Zero-point energy of ¹²⁰Sn³⁵Cl from local energies

The ²Π state of ¹²⁰Sn³⁵Cl, not rotating and with electron spin ignored, is modelled in cm⁻¹ on the whole line by

H = −1.22 d²/dx² + V, V = 25840y² + 100y³ + 2200y⁴, y = 1 − e⁻ˣ < 1.

Here x = 1.4(r − 2.366) for a bond length r in Å, and the reduced mass 27.073 u gives the kinetic coefficient K = 1.22. V was fitted to CCSD(T)/def2-TZVPP energies from 2.17 to 2.72 Å (rms error 0.9 cm⁻¹ about its unrounded minimum) and made to keep a single well outside that range; the rounded numbers define H.

Enclose the lowest eigenvalue E₀, and test the spectroscopic formulas for ¹²⁰Sn³⁵Cl against it. All claims are about this model, not about experiment.

Bounds, including any figure marked "at least", are rounded outwards (lower ones down, upper ones up). Slacks and percentages come from the printed numbers.

Expanding, V = 25840(x² − 0.9961x³ + 0.6627x⁴ + …). Perturbation theory then gives levels Y₀₀ + ωₑ(v + ½) − ωₑxₑ(v + ½)², with ωₑ = 2√(1.22·25840) = 355.104492, ωₑxₑ = 1.057147 and Dunham's constant Y₀₀ = 0.038357.

A Morse curve D(y − η)² has levels (2v + 1)√(KD)(1 − η) − K(v + ½)². With D = 25854 and η = −7×10⁻⁶, V minus that curve is about −1.267×10⁻⁶ − 0.362y − 14y² + 100y³ + 2200y⁴, which is at least −0.027 (lowest at y = 0.049). So

E₀ ≥ √(1.22·25854)·1.000007 − 1.22/4 − 0.027 ≥ 177.269.

For A = d/dx + W(y), H = K A†A + U with U = V − KW² + K(1 − y)dW/dy, so E₀ ≥ min U. A linear W repeats the Morse comparison. A term wy² in W would cancel the 100y³ at w ≈ 0.282, and keeps U bounded below for |w| < √(2200/1.22) = 42.5. Take

W = −0.49807 + 145.58y + 0.28y²,
U ≈ 177.305 − 0.002365y − 16.46y² + 0.5397y³ + 2200y⁴.

U has minima 177.2742 at y = −0.061 and 177.2741 at y = 0.061, so E₀ ≥ 177.274. That removes 8.8% of the Morse bound's slack. It is still 0.052 under the best upper bound below, 177.3260617. In an uncertified grid solution the discarded K⟨A†A⟩ accounts for 3.9×10⁻⁵ cm⁻¹, and the rest is the mean of U above the bound.

From above, take φ = exp(−145.2x − 145.7e⁻ˣ). Integrating by parts, 291.4⟨yⁿ⁺¹⟩ = (1 − n)⟨yⁿ⟩ + n⟨yⁿ⁻¹⟩, so ⟨y⟩ = 0.003432, ⟨y²⟩ = 0.00343170899, ⟨y³⟩ = 1.1777×10⁻⁵ and ⟨y⁴⟩ = 3.52491×10⁻⁵. The kinetic energy is 1.22·145.2/2, and

E₀ ≤ ⟨H⟩ ≈ 88.5720000 + 88.6753603 + 0.0011777 + 0.0775479, at most 177.326086.

The local energy Hφ/φ ≈ 177.449 − 58.76y² + 100y³ + 2200y⁴ has variance σ² = 0.023631. Also V ≥ 25900y² − 1, which puts E₁ above 529.5. Temple's inequality, E₀ ≥ ⟨H⟩ − σ²/(E₁ − ⟨H⟩), then lowers ⟨H⟩ by 0.023631/(529.5 − 177.326086) ≈ 0.0000671, to E₀ ≥ 177.326018.

Now multiply φ by a polynomial F(y). Any positive ψ gives Barta's bound E₀ ≥ min Hψ/ψ, which is the factorization with W = −ψ′/ψ; a linear program chooses F for it. Temple's bound uses the F of lowest energy (Ritz's). Each slack is the distance below 177.3260617, relative to the anharmonic shift |E₀ − ωₑ/2| = 0.226.

degree ≤ | Barta | slack | Temple | slack | Ritz (upper) | time
0 | 176.86 | 206% | 177.326018 | 0.019% | 177.326086 | 100 ms
2 | 177.272 | 24% | 177.326026 | 0.016% | 177.326074 | 400 ms
4 | 177.273 | 23% | 177.3260610 | 0.00031% | 177.3260619 | 500 ms
6 | 177.3245 | 0.69% | 177.3260616 | 4.4×10⁻⁵% | 177.3260617 | 700 ms
8 | 177.326027 | 0.015% | 177.3260616 | 4.4×10⁻⁵% | 177.3260617 | 1.2 s

Barta's certificate for degree ≤ 6 is F = 1 − 0.001631y + 0.050964y² − 0.0466y³ − 1.591y⁴ − 1.1y⁵ + 1.7y⁶. Its local energy dips to 177.32461 at y = −0.114, 177.32461 at y = −0.008 and 177.32460 at y = 0.089, while φ has an rms width of 0.058 in y. Sturm's theorem shows that neither F nor (H − 177.3245)(Fφ)/φ has a root with y ≤ 1.

Barta's bound passes Temple's for φ alone at degree 8. For ¹²⁰Sn³⁵Cl the best enclosure is 177.3260616 ≤ E₀ ≤ 177.3260617 cm⁻¹. Hence ωₑ/2 = 177.552 is too high by at least 0.22, ωₑ/2 − ωₑxₑ/4 = 177.2880 is too low by at least 0.038 and ωₑ/2 − ωₑxₑ/4 + Y₀₀ = 177.326316 is too high by at least 0.00025.

Gaps and ratios use the printed bounds unless stated. Intermediate decimals and uncertified values are each rounded from full precision. The final lower bound is the table's at degree 6, and the worked certificates are lower rungs.